Necessary and sufficient conditions for the finite-range well r⁴(1 − r⁴) to bind

In the continuum in three dimensions, H = −∇² − g v(r) (ħ = 1, mass ½), with v(r) = r⁴(1 − r⁴) for r < 1 and v = 0 beyond. For angular momenta ℓ = 0, 1, 2, 4, 5, 6 and 10, bound the coupling at which the first bound state appears.

Bounds and their coefficients are rounded outwards (lower bounds down, sufficient couplings up). The table of lower bounds and the errors come from the printed numbers.

With t = ln r and λ = ℓ + ½, a sector binds exactly when some w(t), which stands for √r times the radial function, has ∫(w′² + λ²w²) dt < g∫q w² dt, where q = r²v. Hölder's inequality and the sharp Sobolev inequality on the line then require g^p I(p) ≥ C(2λ)^(2p−1), with I(p) = ∫q^p dt and C = p^p Γ(p)²/((p − 1)^(p−1) Γ(2p)) (Glaser–Martin–Grosse–Thirring). p = 1 is Bargmann's condition.

I(1) = ∫₀¹ [r⁵ − r⁹] dr = 1/6 − 1/10 = 1/15 ≈ 0.0666667, so g ≥ 30λ
I(5/4) ≈ 0.0383860, so g ≥ 34.996λ^(6/5)
I(3/2) ≈ 0.0227018, so g ≥ 31.852λ^(4/3)
I(2) = ∫₀¹ [r¹¹ − 2r¹⁵ + r¹⁹] dr = 1/12 − 1/8 + 1/20 = 1/120 ≈ 0.00833333, so g ≥ 25.298λ^(3/2)
I(3) = ∫₀¹ [r¹⁷ − 3r²¹ + 3r²⁵ − r²⁹] dr = 1/18 − 3/22 + 3/26 − 1/30 = 8/6435 ≈ 0.00124320, so g ≥ 17.958λ^(5/3)
I(4) = ∫₀¹ [r²³ − 4r²⁷ + 6r³¹ − 4r³⁵ + r³⁹] dr = 1/24 − 1/7 + 3/16 − 1/9 + 1/40 = 1/5040 ≈ 0.000198413, so g ≥ 14.457λ^(7/4)
I(6) = ∫₀¹ [r³⁵ − 6r³⁹ + 15r⁴³ − 20r⁴⁷ + 15r⁵¹ − 6r⁵⁵ + r⁵⁹] dr = 1/36 − 3/20 + 15/44 − 5/12 + 15/52 − 3/28 + 1/60 = 1/180180 ≈ 5.55001×10⁻⁶, so g ≥ 11.212λ^(11/6)
p → ∞ is Hardy's bound. q peaks at r ≈ 0.880, where dq/dr = 6r⁵ − 10r⁹ vanishes, and q ≤ 0.18591 gives g ≥ 5.3789λ².

The resulting lower bounds on g are:
ℓ | p = 1 | 5/4 | 3/2 | 2 | 3 | 4 | 6 | ∞
0 | 15.0 | 15.2 | 12.6 | 8.94 | 5.65 | 4.29 | 3.14 | 1.34
1 | 45.0 | 56.9 | 54.6 | 46.4 | 35.2 | 29.3 | 23.5 | 12.1
2 | 75.0 | 105.0 | 108.0 | 99 | 82.6 | 71.8 | 60.1 | 33.6
4 | 135 | 212 | 236 | 241.4 | 220 | 201 | 176 | 108
5 | 165 | 270 | 309 | 326.3 | 307 | 285 | 255 | 162
6 | 195 | 330 | 386 | 419 | 406 | 382 | 346 | 227
10 | 315 | 588 | 732 | 860 | 904 | 885 | 835 | 593

Martin's s-wave condition is g² ∫v dr ∫r²v dr ≥ 1. Here ∫v dr = 1/5 − 1/9 = 4/45 ≈ 0.0888889 and ∫r²v dr = 1/7 − 1/11 = 4/77 ≈ 0.0519481, so g ≥ 14.7.

Any trial w gives a sufficient coupling, the left side's integral over the right's. Calogero's has a kink at r = R, and the Sobolev optimizers are smooth.
ℓ = 0: √min(r/R, R/r) with R = 0.81 gives 1/0.058317, or 17.15. √sech(ln(r/0.77)) gives (3π/8)/0.0655124, or 18.0.
ℓ = 1: min(r/R, R/r)^(3/2) with R = 0.82 gives 3/0.046528, or 64.5. √sech(3 ln(r/0.79)) gives (9π/8)/0.0594349, or 59.5.
ℓ = 2: min(r/R, R/r)^(5/2) with R = 0.83 gives 5/0.038593, or 130. √sech(5 ln(r/0.81)) gives (15π/8)/0.0526176, or 111.95.
ℓ = 4: min(r/R, R/r)^(9/2) with R = 0.84 gives 9/0.028594, or 315. sech(9 ln(r/0.82)/2) gives 12/0.0474631, or 252.9.
ℓ = 5: min(r/R, R/r)^(11/2) with R = 0.85 gives 11/0.025240, or 436. sech(11 ln(r/0.82)/2) gives (44/3)/0.0433612, or 338.3.
ℓ = 6: min(r/R, R/r)^(13/2) with R = 0.85 gives 13/0.022574, or 576. sech(13 ln(r/0.83)/2) gives (52/3)/0.0397904, or 435.7.
ℓ = 10: min(r/R, R/r)^(21/2) with R = 0.86 gives 21/0.015719, or 1336. sech²(21 ln(r/0.84)/4) gives (168/5)/0.0360898, or 931.1.

A validated node count gives the true thresholds, and relative errors are measured from the middle of its interval. The table has them for the better upper bound and for the best finite p above. Its last columns share out the latter's loss, unless that is negligible, between the two inequalities, in the true state (uncertified).
ℓ | between | upper bound's error | p | its error | Hölder's share | Sobolev's
0 | 16.510 and 16.511 | 3.9% | 5/4 | 7.9% | 80% | 20%
1 | 58.30 and 58.31 | 2.0% | 5/4 | 2.4% | 86% | 14%
2 | 111.375 and 111.376 | 0.52% | 3/2 | 3.0% | 87% | 13%
4 | 250.34 and 250.35 | 1.0% | 2 | 3.6% | 82% | 18%
5 | 335.99 and 336.00 | 0.69% | 2 | 2.9% | 83% | 17%
6 | 432.32 and 432.33 | 0.78% | 2 | 3.1% | 81% | 19%
10 | 924.08 and 924.09 | 0.76% | 3 | 2.2% | 77% | 23%